The ground-state spin of Fe₈ as a sulfide-bridged doubly bridged double cubane

Sites 1…7 are Fe²⁺ (s = 2); site 8 is Fe³⁺ (s = 5/2). H = Σ J Sᵢ·Sⱼ over 14 bonds (model values, cm⁻¹):
J = 200 on 5–8, 6–8, 7–8
J = 150 on 3–6, 4–5
J = 100 on 1–2, 1–3, 1–4, 2–3, 2–4, 3–4, 5–6, 5–7, 6–7
Without diagonalizing, which total spin from 1/2 to 33/2 has the least energy E(S)? M is the total Sᶻ.

Bounds are rounded outwards (lower ones down, upper ones up). Differences and the percentage come from the printed bounds.

Lieb–Mattis fails on the loop 1–2–3–1, with its 3 antiferromagnetic bonds. A best collinear state turns 3, 4, 8 down and frustrates 1–2, 3–4, 5–6, 5–7, 6–7, for an energy −7800 + 2×2000 = −3800 and |M| = 7/2.

S(A) sums the spins on the sites A, and a ⊗ b → c gives the sizes of two spins and of their sum. In a coupled state Sᵢ acts as gᵢS(A) (projection theorem), with g = 1 at first. Joining A to B adds the energy K times the product S(A)·S(B), where K = Σ J gᵢgⱼ over the bonds between them:
  Align S(1,6) to 4: g = 1/2.
  Align S(2,5) to 4: g = 1/2.
  S(1,6) with S₃, 4 ⊗ 2 → 2: product (6 − 20 − 6)/2 = −10, K = 100×(1/2) + 150×(1/2) = 125, energy −1250; g scales by (20 − 10)/6 = 5/3 and −2/3.
  S(2,5) with S₄, 4 ⊗ 2 → 2: product (6 − 20 − 6)/2 = −10, K = 100×(1/2) + 150×(1/2) = 125, energy −1250; g scales by (20 − 10)/6 = 5/3 and −2/3.
  S(1,3,6) with S₇, 2 ⊗ 2 → 4: product (20 − 6 − 6)/2 = 4, K = 100×(5/6) = 250/3, energy 1000/3; g scales by 1/2 and 1/2.
  S(1,3,6,7) with S(2,4,5), 4 ⊗ 2 → 5: product (30 − 20 − 6)/2 = 2, K = 2×100×(5/12)×(5/6) + 100×(−2/3)×(5/12) + 100×(−1/3)×(5/6) + 100×(−2/3)×(−1/3) + 100×(1/2)×(5/6) = 700/9, energy 1400/9; g scales by (20 + 2)/30 = 11/15 and 4/15.
  S(1…7) with S₈, 5 ⊗ 5/2 → 5/2: product (8.75 − 30 − 8.75)/2 = −15, K = 200×(2/9) + 200×(11/36) + 200×(11/30) = 1610/9, energy −8050/3.
So min E ≤ −2×1250 + 1000/3 + 1400/9 − 8050/3 = −42250/9, with S = 5/2. A matrix-product state certifies E(3/2) ≤ −4906.4. Any sector with a lower bound above that is out.

Split H − 650M into solvable pieces, whose minima add up to a lower bound. M′ is a piece's own M:
  150 S₃·S₆ − 250M′ is least at 2 ⊗ 2 → 1: 150×(−5) − 250×1 = −1000; likewise S₄·S₅
  50 S(5,6,8)² − 150M′ is least at spin 1/2: 50×0.75 − 150×(1/2) = −37.5
  50 S(5,7,8)² − 250M′ is least at spin 3/2: 50×3.75 − 250×(3/2) = −187.5; likewise S(6,7,8)²
  50 S(1,2,3,4)² − 400M′ is least at spin 3: 50×12 − 400×3 = −600
Bonds in several pieces get their full J: 2×100 = 200 on 5–8, 7–8 (and bonds equivalent by symmetry). The pieces' fields total 400 on 1, 2; 400 + 250 = 650 on 3, 4; 2×250 + 150 = 650 on 5, 6, 8; 2×250 = 500 on 7. The field missing on single spins costs at most 2×250×2 + 150×2 = 1300. Subtract the squares' s(s+1) terms, 4312.5. The sum is −2×1000 − 37.5 − 2×187.5 − 600 − 1300 − 4312.5 = −8625, so at M = S, E(S) ≥ −8625 + 650S. That reaches −4906.4 at S ≈ 5.72, and excludes S ≥ 13/2.

A moment bound minimizes ⟨H⟩ requiring only ⟨O†O⟩ ≥ 0 for spin polynomials O of a given degree (at degree 3, scalars and vectors on connected sites), and that S² acts as S(S+1) in the moments used. Optimality adds two facts about a sector's lowest state: ⟨[H, Sᵢ·Sⱼ×Sₖ]⟩ = 0, and ⟨[O, [H, O]]⟩ ≥ 0 for O = Σ c Sᵢ·Sⱼ. Certified bounds on E(S) (costs are for S = 3/2), with a dash where one wasn't run:
S | multiplets | degree 1 (14 moments, <0.1 s) ≥ | degree 2 (168, 0.1 s) ≥ | + optimality (168, 0.2 s) ≥ | + degree 3 (790, 1 s) ≥ | trial ≤
1/2 | 2345 | −5540.6 | −4946.0 | −4930.8 | −4885.7 | −4864.9
3/2 | 4340 | −5624.0 | −4984.2 | −4968.7 | −4919.6 | −4906.4
5/2 | 5720 | −5650.1 | −4962.8 | −4949.7 | −4906.7 | −4900.9
7/2 | 6355 | −5624.5 | −4876.6 | – | – | –
9/2 | 6265 | −5505.8 | −4596.7 | – | – | –
11/2 | 5600 | −5169.0 | −4169.5 | – | – | –
The spins not listed are already excluded.

Degree 1 removes none; degree 2 removes S = 7/2, 9/2 and 11/2; optimality removes none; degree 3 removes S = 1/2. E(3/2) is enclosed to 13.2 cm⁻¹ (0.27% of 4906.4). The bounds don't decide between S = 3/2 and 5/2. The trial energy for S = 5/2 is 5.5 cm⁻¹ above that for 3/2, and E(5/2) is enclosed to 5.8. The collinear 7/2 is ruled out.

Uncertified mean ⟨Sᶻᵢ⟩ at M = S = 3/2 in the last relaxation (trial state in brackets): 0.72 (0.66) on {1,2}, −0.73 (−0.69) on {3,4}, 0.78 (0.73) on {5,6}, 1.37 (1.48) on {7}, −1.39 (−1.38) on {8}. Over all sites they add up to M, apart from rounding.